Ground-state positivity for the cluster model in a field on a triangle

Each site has a spin ½ with Pauli matrices X, Y, Z, and a string is a product of these. Without a trial state, bound ⟨O⟩ from below in every ground state, for
  (a) H = −X₁Z₂Z₃ − Z₁X₂Z₃ − Z₁Z₂X₃ − Y₁ − Y₂ − Y₃
    O = Z₁X₂Z₃
  (b) H = −3X₁Z₂Z₃ − 3Z₁X₂Z₃ − 3Z₁Z₂X₃ − X₁ − X₂ − X₃
    O = X₁Z₂Z₃

Lower bounds are rounded down. Percentages come from the rounded numbers as printed.

(a) No operator A can lower a ground state's energy E₀, so ⟨A†[H, A]⟩ = ⟨A†(H − E₀)A⟩ ≥ 0. Write Re for the Hermitian part. A commutator with H has mean 0 in any eigenstate. Take
  A₁ = 5Z₂ − 6iZ₁Y₂Z₃ + 2Z₁X₃ + 5iX₂ + 2Z₂Y₃
    [H, A₁] = −2X₁Y₂Z₃ + 10iZ₁Y₂Z₃ − 22Z₂ − 8iX₂Y₃ − 2Z₁Y₂X₃ − 10iX₂
    Re(A₁†[H, A₁]) = −220 − 10X₁Z₂Z₃ + 202Z₁X₂Z₃ + 80Y₂Y₃ − 102Z₁Z₂X₃ + 12Y₁ + 172Y₂ − 72Y₃ − 4X₁X₂X₃ − 4Y₁Y₂Y₃
  A₂ = Z₁X₂Y₃ − X₁Z₂Y₃ − iY₂X₃ − Z₃
    [H, A₂] = 2iX₃ − 2iZ₁Z₂Y₃ + 2Z₁X₂ + 2Y₂Z₃
    Re(A₂†[H, A₂]) = −2X₁Z₂Z₃ − 2Z₁X₂Z₃ − 2Y₁Y₂Y₃ − 6Y₂ + 6Y₃ − 2X₁X₂X₃ + 2Z₁Z₂X₃ + 2Y₁
  i[H, X₁X₂Z₃]/2 = Y₂ + Y₁ + Y₁Y₂Y₃ − Z₁X₂Z₃ − X₁Z₂Z₃ + X₁X₂X₃, whose mean is 0
  i[H, Z₁Z₂Z₃]/2 = −Y₁ − Y₂ − Y₃ + X₁Z₂Z₃ + Z₁X₂Z₃ + Z₁Z₂X₃, whose mean is 0
  i[H, Z₁X₂X₃]/2 = Y₁Y₂Y₃ + Y₃ + Y₂ + X₁X₂X₃ − Z₁Z₂X₃ − Z₁X₂Z₃, whose mean is 0
Let W = Re(A₁†[H, A₁]) + 22Re(A₂†[H, A₂]) + 26(i[H, X₁X₂Z₃]/2) + 82(i[H, Z₁Z₂Z₃]/2) + 22(i[H, Z₁X₂X₃]/2), and compare it with O term by term:
operator | coefficient in W | in 192·O
Z₁X₂Z₃ | 202 + 22·(−2) + 26·(−1) + 82 + 22·(−1) = 192 | 192
X₁Z₂Z₃ | −10 + 22·(−2) + 26·(−1) + 82 = 2 | 0
Y₂Y₃ | 80 | 0
Z₁Z₂X₃ | −102 + 22·2 + 82 + 22·(−1) = 2 | 0
Y₁ | 12 + 22·2 + 26 + 82·(−1) = 0 | 0
Y₂ | 172 + 22·(−6) + 26 + 82·(−1) + 22 = 6 | 0
Y₃ | −72 + 22·6 + 82·(−1) + 22 = 0 | 0
X₁X₂X₃ | −4 + 22·(−2) + 26 + 22 = 0 | 0
Y₁Y₂Y₃ | −4 + 22·(−2) + 26 + 22 = 0 | 0
1 | −220 | 0
So 192·O = W + 220 − 2X₁Z₂Z₃ − 80Y₂Y₃ − 2Z₁Z₂X₃ − 6Y₂. As ⟨W⟩ ≥ 0 and no string's mean exceeds 1 in size, ⟨O⟩ ≥ (220 − 2 − 80 − 2 − 6)/192 = 65/96 ≥ 0.6770.

Numerically (uncertified) the mean is 0.707, of which the bound proves 96%.

(b) Squares have nonnegative means in any state. Take
  A₁ = 4Z₁ − 3iY₁Z₂Z₃
    [H, A₁] = 24iY₁Z₂Z₃ − 18Z₁ + 8iY₁ − 6Z₁Z₂Z₃ + 6Y₁Y₂Z₃ + 6Y₁Z₂Y₃
    Re(A₁†[H, A₁]) = −144 + 150X₁Z₂Z₃ + 50X₁ − 48Z₂Z₃ + 18X₂ + 18X₃
  A₂ = 12 − 12X₁Z₂Z₃ − 2X₁ − 3X₂ − 3X₃ + 6Z₂Z₃
    A₂² = 346 − 312X₁Z₂Z₃ − 192X₁ − 72X₂ − 72X₃ + 192Z₂Z₃ + 12X₁X₂ + 12X₁X₃ + 18X₂X₃
Let W = 4Re(A₁†[H, A₁]) + A₂²:
operator | in W | in 288·O
X₁Z₂Z₃ | 4·150 − 312 = 288 | 288
X₁ | 4·50 − 192 = 8 | 0
Z₂Z₃ | 4·(−48) + 192 = 0 | 0
X₂ | 4·18 − 72 = 0 | 0
X₃ | 4·18 − 72 = 0 | 0
X₁X₂ | 12 | 0
X₁X₃ | 12 | 0
X₂X₃ | 18 | 0
1 | 4·(−144) + 346 = −230 | 0
So 288·O = W + 230 − 8X₁ − 12X₁X₂ − 12X₁X₃ − 18X₂X₃. Thus ⟨O⟩ ≥ (230 − 8 − 12 − 12 − 18)/288 = 5/8 = 0.625.

Numerically the mean is 0.980, of which the bound proves 64%.